Matching powers in a factorization for a hindered plane rotor

(a) A plane rotor has H = −d²/dθ² + V with V = −55/32 − 2 cos 2θ + (3/4) cos 3θ − (9/32) cos 4θ, on 2π-periodic functions and in units of its rotational constant. E₀ is its lowest energy. Choose the factorization so as to cancel as much of V as possible. Does it give E₀ exactly?
(b) As in (a), with V = −55/32 − (5/4) cos θ − 2 cos 2θ + (3/4) cos 3θ − (9/32) cos 4θ.

Bounds are rounded outwards (lower ones down, upper ones up). Gaps and percentages come from the rounded numbers as printed.

(a) The ground state has no node, so work among states even in θ. With c = cos θ ∈ [−1, 1], V = −9c⁴/4 + 3c³ − 7c²/4 − 9c/4.

For real W(θ), integrating ‖ψ′ + Wψ‖² by parts gives H = A†A + U, with A = d/dθ + W and U = V + W′ − W². As A†A ≥ 0, E₀ ≥ inf U, and a number lies under U if the difference can be written with no negative term. Take W = (ac + b) sin θ, and cancel the coefficients in U of
  c⁴: a² − 9/4 = 0, take a = 3/2
  c³: 2ab + 3 = 3b + 3 = 0, so b = −1

With W = (3c/2 − 1) sin θ,
  W′ = 3c² − c − 3/2 and W² = −9c⁴/4 + 3c³ + 5c²/4 − 3c + 1
  U = −c/4 − 5/2
  U + 11/4 = 1/4 − c/4 = (1/4)(1 − c) ≥ 0
so E₀ ≥ −11/4 = −2.75, though not with equality, as U isn't constant.

It pays to cancel less. For W = (11c/6 − c²/2) sin θ,
  W′ = −3c³/2 + 11c²/3 + c − 11/6 and W² = −c⁶/4 + 11c⁵/6 − 28c⁴/9 − 11c³/6 + 121c²/36
  U = c⁶/4 − 11c⁵/6 + 31c⁴/36 + 10c³/3 − 13c²/9 − 5c/4 − 11/6
  U + 38/15 = (c + 9/10)²[(c − 3/5)²[(1 − c)(26/15 − c/4) + 181/360] + c²/16 + (661/72000 − c/300)] + (7803c/200000 + 32411/800000) ≥ 0
so E₀ ≥ −38/15 > −2.54.

Upper bound. The mean energy of any trial state is at least E₀. Take ψ = 1 + 2c, so that ψ′ = −2 sin θ. Averaging over the normalized measure, ⟨cⁿ⁺²⟩/⟨cⁿ⟩ = (n + 1)/(n + 2) and odd moments vanish, so ⟨c²⟩ = 1/2, ⟨c⁴⟩ = 3/8 and ⟨c⁶⟩ = 5/16. Then
  norm = ⟨4c² + 4c + 1⟩ = 2 + 1 = 3
  kinetic = ⟨−4c² + 4⟩ = −2 + 4 = 2
  potential = ⟨−9c⁶ + 3c⁵ + 11c⁴/4 − 13c³ − 43c²/4 − 9c/4⟩ = −45/16 + 33/32 − 43/8 = −229/32
and E₀ ≤ (2 − 229/32)/3 = −55/32 < −1.71.

A more flexible state does better. Take ψ = 1 − c + 2c², so that ψ′ = (1 − 4c) sin θ. With ⟨c⁸⟩ = 35/128 as well,
  norm = ⟨4c⁴ − 4c³ + 5c² − 2c + 1⟩ = 3/2 + 5/2 + 1 = 5
  kinetic = ⟨−16c⁴ + 8c³ + 15c² − 8c + 1⟩ = −6 + 15/2 + 1 = 5/2
  potential = ⟨−9c⁸ + 21c⁷ − 121c⁶/4 + 35c⁵/2 − 8c⁴ − 19c³/4 + 11c²/4 − 9c/4⟩ = −315/128 − 605/64 − 3 + 11/8 = −1733/128
and E₀ ≤ (5/2 − 1733/128)/5 = −1413/640 < −2.20.

So −2.54 ≤ E₀ ≤ −2.20, a gap of 14% of the zero-point energy (2.44). Numerically (uncertified) E₀ ≈ −2.312. On the same scale the lower bounds −2.75 and −2.54 miss it by 18% and 9.3%, and the upper bounds −1.71 and −2.20 by 25% and 4.6%.

(b) With c = cos θ ∈ [−1, 1], V = −9c⁴/4 + 3c³ − 7c²/4 − 7c/2.

Take W = (ac + b) sin θ, and cancel the coefficients in U of
  c⁴: a² − 9/4 = 0, take a = 3/2
  c³: 2ab + 3 = 3b + 3 = 0, so b = −1

With W = (3c/2 − 1) sin θ,
  W′ = 3c² − c − 3/2 and W² = −9c⁴/4 + 3c³ + 5c²/4 − 3c + 1
  U = −3c/2 − 5/2
  U + 4 = 3/2 − 3c/2 = (3/2)(1 − c) ≥ 0
so E₀ ≥ −4, though not with equality, as U isn't constant.

It pays to cancel less. For W = (3c/2) sin θ,
  W′ = 3c² − 3/2 and W² = 9c²/4 − 9c⁴/4
  U = 3c³ − c² − 7c/2 − 3/2
  U + 137/40 = 3c³ − c² − 7c/2 + 77/40 = (c − 3/4)²(3c + 51/16) + (5/16)(c − 13/20)² ≥ 0
so E₀ ≥ −137/40 > −3.43.

Upper bound. Take ψ = 1 + 2c, so that ψ′ = −2 sin θ. Averaging over the normalized measure, ⟨cⁿ⁺²⟩/⟨cⁿ⟩ = (n + 1)/(n + 2) and odd moments vanish, so ⟨c²⟩ = 1/2, ⟨c⁴⟩ = 3/8 and ⟨c⁶⟩ = 5/16. Then
  norm = ⟨4c² + 4c + 1⟩ = 2 + 1 = 3
  kinetic = ⟨−4c² + 4⟩ = −2 + 4 = 2
  potential = ⟨−9c⁶ + 3c⁵ + 11c⁴/4 − 18c³ − 63c²/4 − 7c/2⟩ = −45/16 + 33/32 − 63/8 = −309/32
and E₀ ≤ (2 − 309/32)/3 = −245/96 < −2.55.

A more flexible state does better. Take ψ = 1 + 5c/2 + 2c², so that ψ′ = (−4c − 5/2) sin θ. With ⟨c⁸⟩ = 35/128 as well,
  norm = ⟨4c⁴ + 10c³ + 41c²/4 + 5c + 1⟩ = 3/2 + 41/8 + 1 = 61/8
  kinetic = ⟨−16c⁴ − 20c³ + 39c²/4 + 20c + 25/4⟩ = −6 + 39/8 + 25/4 = 41/8
  potential = ⟨−9c⁸ − 21c⁷/2 − c⁶/16 − 12c⁵ − 643c⁴/16 − 333c³/8 − 77c²/4 − 7c/2⟩ = −315/128 − 5/256 − 1929/128 − 77/8 = −6957/256
and E₀ ≤ (41/8 − 6957/256)/(61/8) = −5645/1952 < −2.89.

So −3.43 ≤ E₀ ≤ −2.89, a gap of 34% of the zero-point energy (1.58). Numerically (uncertified) E₀ ≈ −2.920. On the same scale the lower bounds −4.00 and −3.43 miss it by 68% and 32%, and the upper bounds −2.55 and −2.89 by 23% and 1.9%.